An exciton in a dielectric quantum well

Both carriers lie in the midplane of a slab of width L = 2, with 4 times its surroundings' permittivity, so v = 1/r + 2Σ 0.6ⁿ/√(r² + 4n²) over n ≥ 1. In excitonic units the relative motion in the continuum plane has H = −½∇² + V, with V = −v. Enclose E, the third level with angular momentum m = 0.

Bounds are rounded outwards (lower ones down, upper ones up), and coefficients so as to lower each tangent and raise the parabola. Gaps and percentages come from the printed numbers.

Near 0, v ≈ 1/r + 0.9163, and far out v ≈ 4/r − 60/r³. Since V ≥ −4/r, the Coulomb level with two nodes, n = 5/2, gives E ≥ −4²/(2·2.5²) = −32/25. V is convex in 1/r, so it lies above its tangent at r = 3.2, −0.279 − 1.973/r. Hence E ≥ −0.279 − 1.973²/(2·2.5²) ≥ −0.591. V is concave in r², so it lies below the parabola −0.618 + 0.002734r² that touches at r = 8.2. Its frequency is ω = √0.005468, so E ≤ −0.618 + 5ω ≤ −0.248.

Some values, each from the unrounded v:
r | r·v | V | tangent | parabola
0.2 | 1.18 | −5.91 | −10.1 | −0.618
0.5 | 1.45 | −2.90 | −4.23 | −0.617
1 | 1.85 | −1.85 | −2.25 | −0.615
3 | 2.81 | −0.936 | −0.937 | −0.593
4 | 3.06 | −0.765 | −0.772 | −0.574
5 | 3.24 | −0.647 | −0.674 | −0.550
8 | 3.55 | −0.443 | −0.526 | −0.443
10 | 3.66 | −0.366 | −0.476 | −0.345
30 | 3.94 | −0.131 | −0.345 | 1.84

Temple's E ≥ ⟨H⟩ − variance/(ρ − ⟨H⟩) needs a floor ρ under all but three levels of m = 0. The tangent at r = 5, with n = 7/2, gives −0.1517 − 2.479²/(2·3.5²) ≥ −0.4026. Counting nodes in a staircase below V gives ρ = −0.316.

Lehmann's and Ritz's bounds from (1 + (α − 2)r)exp(−αr), with a geometric sequence of α chosen afresh in each row. The moments (uncertified) are Ritz's, and the variance is that of the mixture with the highest Temple bound. Gaps are relative to the binding at the best upper bound.
functions | first α | ratio | ⟨r⟩ | ⟨v⟩ | variance | lower | upper | gap/binding | seconds, given the α
3 | 0.63 | 1.3 | 5.88 | 0.727 | 0.0015 | −0.4826 | −0.4729 | 0.020 | 0.2
4 | 0.7 | 1.3 | 5.56 | 0.756 | 9.5e-5 | −0.47647 | −0.47590 | 0.0012 | 0.05
5 | 0.6 | 1.2 | 5.44 | 0.767 | 1.4e-4 | −0.47643 | −0.47623 | 4.2e-4 | 0.07
7 | 0.6 | 1.2 | 5.42 | 0.768 | 1.0e-6 | −0.4763262 | −0.4763212 | 1.0e-5 | 0.08
10 | 0.6 | 1.2 | 5.42 | 0.767 | 1.0e-8 | −0.476322952 | −0.476322895 | 1.2e-7 | 0.1

So −0.476322952 ≤ E ≤ −0.476322895. Half of the variance comes from r < 1.6 with three functions, and from r < 11 with 10. Relative to the binding energy, the earlier lower bounds fall short of the best upper one by 169% (Coulomb) and 24% (tangent).

Some low levels:
m, level | tangent | parabola | lower | upper
0, 1 | −2.915 | −1.351 | −2.89068 | −2.89067
1, 1 | −0.957 | −0.736 | −0.90027 | −0.90026
0, 2 | −0.957 | −0.482 | −0.84707 | −0.84706
2, 1 | −0.591 | −0.482 | −0.56090 | −0.56089
1, 2 | −0.591 | −0.339 | −0.50471 | −0.50470
0, 3 | −0.591 | −0.248 | −0.47633 | −0.47632
So 2p lies at least 0.0531 below 2s, with which 1/r makes it degenerate. The first two s levels' upper bounds give binding energies in the ratio 3.4, against 9 for 1/r.